Overlapping pair projectors on a graph of eight sites and eight bonds

Each site has d states, and Pᵢⱼ projects two sites on the pair state (i,j) = Σₖ|kk⟩/√d. Enclose the lowest eigenvalue E₀ of
  (a) H = −P₁₂ − P₂₃ − P₂₄ − P₃₅ − P₃₆ − P₄₆ − P₄₇ − P₆₈, with d = 5
  (b) H = −P₁₂ − P₂₃ − P₂₄ − P₃₅ − P₃₆ − P₄₆ − P₄₇ − P₆₈, with d = 3
  (c) H = −2P₁₂ − 3P₂₃ − 2P₂₄ − 2P₃₅ − 3P₃₆ − 2P₄₆ − 2P₄₇ − 2P₆₈, with d = 3

Bounds, including intermediate ones, are rounded outwards (lower ones down, upper ones up). Percentages come from the rounded numbers as printed.

(a) Giving each term its own lowest eigenvalue, E₀ ≥ −8. Two projectors that share a site obey PP′P = P/d², so their ranges overlap by 1/d. Divide each bond's coupling into weights w for its two ends. Around one site, Σ wP is then at most the top eigenvalue of the Gram matrix with diagonal w and other entries √(ww′)/d. That matrix is diagonal plus rank one, so a number λ, no less than any w, is at least that eigenvalue if Σ w/(dλ − (d − 1)w) ≤ 1. Split −H into the left sides of
  P₁₂ + (1/2)P₂₃ + (1/2)P₂₄ ≤ 1.09, as 1/1.45 + 0.5/3.45 + 0.5/3.45 ≤ 0.9796
  (1/2)P₂₃ + P₃₅ + (1/2)P₃₆ ≤ 1.09, as 0.5/3.45 + 1/1.45 + 0.5/3.45 ≤ 0.9796
  (1/2)P₂₄ + (1/2)P₄₆ + P₄₇ ≤ 1.09, as 0.5/3.45 + 0.5/3.45 + 1/1.45 ≤ 0.9796
  (1/2)P₃₆ + (1/2)P₄₆ + P₆₈ ≤ 1.09, as 0.5/3.45 + 0.5/3.45 + 1/1.45 ≤ 0.9796
So E₀ ≥ −4.36.

For an upper bound, take 4a + b with a = (1,2)(3,5)(4,7)(6,8), b = (1,2)(3,5)(4,6)(7,8). Two such products, drawn together, form loops, and overlap by d^(loops − pairs). Pᵢⱼ multiplies that by 1 if i and j are an odd number of steps apart on a loop, by 1/d if an even number, and by 1/d² if on different loops. So
  ⟨a|H|a⟩ = −(4 + 4/25) = −104/25
  ⟨a|b⟩ = 1/5, ⟨a|H|b⟩ = −(1/5)(5 + 3/25) = −128/125
  ⟨b|H|b⟩ = −(3 + 5/25) = −16/5
and ⟨H⟩ = [16·(−104/25) + 8·(−128/125) − 16/5]/[16 + 8·(1/5) + 1] = −3248/775 ≤ −4.1909.

Hence −4.36 ≤ E₀ ≤ −4.1909, a gap of 4.4% of the trial energy's depth below the spectrum's mean (at −8/25).

(b) Term by term, E₀ ≥ −8. Split −H into the left sides of
  P₁₂ + (1/2)P₂₃ + (1/2)P₂₄ ≤ 1.21, as 1/1.63 + 0.5/2.63 + 0.5/2.63 ≤ 0.9938
  (1/2)P₂₃ + P₃₅ + (1/2)P₃₆ ≤ 1.21, as 0.5/2.63 + 1/1.63 + 0.5/2.63 ≤ 0.9938
  (1/2)P₂₄ + (1/2)P₄₆ + P₄₇ ≤ 1.21, as 0.5/2.63 + 0.5/2.63 + 1/1.63 ≤ 0.9938
  (1/2)P₃₆ + (1/2)P₄₆ + P₆₈ ≤ 1.21, as 0.5/2.63 + 0.5/2.63 + 1/1.63 ≤ 0.9938
So E₀ ≥ −4.84.

For an upper bound, take 3a + b + c with a = (1,2)(3,5)(4,7)(6,8), b = (1,2)(3,5)(4,6)(7,8), c = (1,2)(3,6)(4,7)(5,8). So
  ⟨a|H|a⟩ = −(4 + 4/9) = −40/9
  ⟨a|b⟩ = 1/3, ⟨a|H|b⟩ = −(1/3)(5 + 3/9) = −16/9
  ⟨a|c⟩ = 1/3, ⟨a|H|c⟩ = −(1/3)(5 + 3/9) = −16/9
  ⟨b|H|b⟩ = −(3 + 5/9) = −32/9
  ⟨b|c⟩ = 1/9, ⟨b|H|c⟩ = −(1/9)(6 + 2/9) = −56/81
  ⟨c|H|c⟩ = −(3 + 5/9) = −32/9
and ⟨H⟩ = [9·(−40/9) + 6·(−16/9) + 6·(−16/9) − 32/9 + 2·(−56/81) − 32/9]/[9 + 6·(1/3) + 6·(1/3) + 1 + 2·(1/9) + 1] = −5656/1233 ≤ −4.5871.

Hence −4.84 ≤ E₀ ≤ −4.5871, a gap of 6.8% of the trial energy's depth below the spectrum's mean (at −8/9). Numerically (uncertified) E₀ ≈ −4.7457, so the upper bound has 63% of the slack.

(c) Term by term, E₀ ≥ −18. Split −H into the left sides of
  2P₁₂ + (3/2)P₂₃ + P₂₄ ≤ 2.62, as 2/3.86 + 1.5/4.86 + 1/5.86 ≤ 0.9975
  (3/2)P₂₃ + 2P₃₅ + (3/2)P₃₆ ≤ 2.82, as 1.5/5.46 + 2/4.46 + 1.5/5.46 ≤ 0.9979
  P₂₄ + P₄₆ + 2P₄₇ ≤ 2.42, as 1/5.26 + 1/5.26 + 2/3.26 ≤ 0.9938
  (3/2)P₃₆ + P₄₆ + 2P₆₈ ≤ 2.62, as 1.5/4.86 + 1/5.86 + 2/3.86 ≤ 0.9975
So E₀ ≥ −10.48.

For an upper bound, take 2a + b + c with a = (1,2)(3,5)(4,7)(6,8), b = (1,2)(3,6)(4,7)(5,8), c = (1,5)(2,3)(4,7)(6,8). So
  ⟨a|H|a⟩ = −(8 + 10/9) = −82/9
  ⟨a|b⟩ = 1/3, ⟨a|H|b⟩ = −(1/3)(11 + 7/9) = −106/27
  ⟨a|c⟩ = 1/3, ⟨a|H|c⟩ = −(1/3)(11 + 7/9) = −106/27
  ⟨b|H|b⟩ = −(7 + 11/9) = −74/9
  ⟨b|c⟩ = 1/9, ⟨b|H|c⟩ = −(1/9)(14 + 4/9) = −130/81
  ⟨c|H|c⟩ = −(7 + 11/9) = −74/9
and ⟨H⟩ = [4·(−82/9) + 4·(−106/27) + 4·(−106/27) − 74/9 + 2·(−130/81) − 74/9]/[4 + 4·(1/3) + 4·(1/3) + 1 + 2·(1/9) + 1] = −443/45 ≤ −9.8444.

Hence −10.48 ≤ E₀ ≤ −9.8444, a gap of 8.1% of the trial energy's depth below the spectrum's mean (at −2). Numerically E₀ ≈ −10.2115, so the upper bound has 58% of the slack.